The order of the low levels of LiHe₂H⁶⁺ (line with spacings R, 2R and R, R = 1.25 bohr)

Two electrons move in the continuum around fixed nuclei: Li, H, He(1) and He(2) lie on a line in that order, with spacings R, 2R and R, where R = 1.25. In atomic units Ĥ = h₁ + h₂ + 1/r₁₂, with h = −∇²/2 − 3/r_Li − 1/r_H − 2/r_He(1) − 2/r_He(2). Energies omit the nuclear repulsion, 3/1.25 + 4/1.25 + 2/2.5 + 2/3.75 + 6/3.75 + 6/5 ≈ 9.733. The point group is C∞v, of whose rotations about the z axis only multiples of 45° are used to sort the states. Levels are numbered 1¹Σ⁺, 2¹Σ⁺, … in each sector. How much of their order can be proved?

Bounds are rounded outwards (lower ones down, upper ones up). Gaps come from the printed numbers.

The states of h below −1.56 are counted by the eigenvalues above 1 of its Birman–Schwinger kernel. Expanding that in 2024 Sturmians, with a bound on the rest, shows that eigenvalue number 24 is at most 0.977, so there are only 23: 9×σ + 5×π + 2×δ. Gaussian orbitals |i⟩ approximate those, and 2×π + 5×σ more allow for correlation. Bounds on their residuals prove h ≥ Σ eᵢ|i⟩⟨i| − 1.56(1 − P), where P projects on all 32. These are the main ones used below, with their radius about the centre of charge, their mean inverse distance from each kind of centre (which shows where they sit) and their e:

orbital | √⟨r²⟩ | ⟨1/r_Li⟩ | ⟨1/r_H⟩ | ⟨1/r_He(1)⟩ | ⟨1/r_He(2)⟩ | e
1σ | 2.36 | 2.97 | 0.84 | 0.27 | 0.20 | −6.265
2σ | 2.05 | 0.24 | 0.35 | 1.71 | 1.32 | −5.024
3σ | 2.27 | 0.28 | 0.44 | 1.16 | 1.48 | −3.846
4σ | 1.72 | 0.82 | 1.35 | 0.54 | 0.42 | −3.524
2π | 2.5 | 0.43 | 0.43 | 0.62 | 0.54 | −2.613

Without repulsion a configuration has its bare energy, the sum of its e. A state with an electron outside P is only known to lie above −6.265 − 1.56 = −7.825, a ceiling on every bound from these orbitals. Bazley's projection restores part of the repulsion: by Cauchy–Schwarz, 1/r₁₂ is at least the operator that is (Q r₁₂ Q)⁻¹ on a set Q of configurations and 0 elsewhere, so that replacement lowers every level. Here Q holds all 1024 products, and the true Ĥ in the same space gives upper bounds (31 s). Each gap is relative to the level's distance below the one-electron ion at −6.257.

level | leading configuration (uncertified) | its bare energy | lower | upper | gap
1¹Σ⁺ | 1σ 2σ over 99% | −6.265 − 5.024 = −11.289 | −11.047 | −11.033 | 0.29%
1³Σ⁺ | 1σ 2σ over 99% | −6.265 − 5.024 = −11.289 | −11.046 | −11.033 | 0.27%
2¹Σ⁺ | (1σ)² 96% | −6.265 − 6.265 = −12.530 | −10.982 | −10.808 | 3.8%
2³Σ⁺ | 1σ 3σ 96% | −6.265 − 3.846 = −10.111 | −9.857 | −9.843 | 0.39%
3¹Σ⁺ | 1σ 3σ 96% | −6.265 − 3.846 = −10.111 | −9.856 | −9.841 | 0.42%
3³Σ⁺ | 1σ 4σ 93% | −6.265 − 3.524 = −9.789 | −9.154 | −9.127 | 0.94%
4¹Σ⁺ | 1σ 4σ 85% | −6.265 − 3.524 = −9.789 | −9.054 | −8.994 | 2.2%
5¹Σ⁺ | (2σ)² 96% | −5.024 − 5.024 = −10.048 | −9.040 | −8.954 | 3.2%
1³Π | 1σ 2π 53% | −6.265 − 2.613 = −8.878 | −8.683 | −8.672 | 0.46%
1¹Π | 1σ 2π 55% | −6.265 − 2.613 = −8.878 | −8.682 | −8.671 | 0.46%

The same calculation puts every other level at −8.344 or above, so exactly 5·1 + 1·2 + 3·3 + 1·6 = 22 states lie lower, counting each level's spin and spatial degeneracy. The proved order is {1¹Σ⁺, 1³Σ⁺} < 2¹Σ⁺ < {2³Σ⁺, 3¹Σ⁺} < 3³Σ⁺ < {4¹Σ⁺, 5¹Σ⁺} < {1³Π, 1¹Π}, with overlapping enclosures in braces. Repulsion puts 1³Σ⁺ below 2¹Σ⁺, although 1σ 2σ starts 1.241 above (1σ)².

Separate Temple–Lehmann bounds with correlated Gaussians narrow 1¹Σ⁺ to [−11.03601, −11.03367], 1³Σ⁺ to [−11.0336149, −11.0335397] and 1³Π to [−8.67529, −8.67324]. That sharpens the order to 1¹Σ⁺ < 1³Σ⁺ < 2¹Σ⁺ < {2³Σ⁺, 3¹Σ⁺} < 3³Σ⁺ < {4¹Σ⁺, 5¹Σ⁺} < {1¹Π, 1³Π}.

Where one configuration makes up at least half of both a triplet and a singlet of the same symmetry, the best of these enclosures test Hund's rule. The means are those of the pure configuration in each spin:

configuration | levels | ⟨r₁₂⟩ | ⟨1/r₁₂⟩ | singlet − triplet | lower level
1σ 2σ | 1³Σ⁺, 1¹Σ⁺ | 4.21, 4.21 | 0.245, 0.245 | [−0.0024703, −0.0000551] | singlet
1σ 3σ | 2³Σ⁺, 3¹Σ⁺ | 4.16, 4.15 | 0.277, 0.288 | [−0.013, 0.016] | undecided
1σ 4σ | 3³Σ⁺, 4¹Σ⁺ | 1.95, 1.84 | 0.665, 0.835 | [0.073, 0.160] | triplet
1σ 2π | 1³Π, 1¹Π | 3.47, 3.44 | 0.405, 0.450 | [−0.00876, 0.00429] | undecided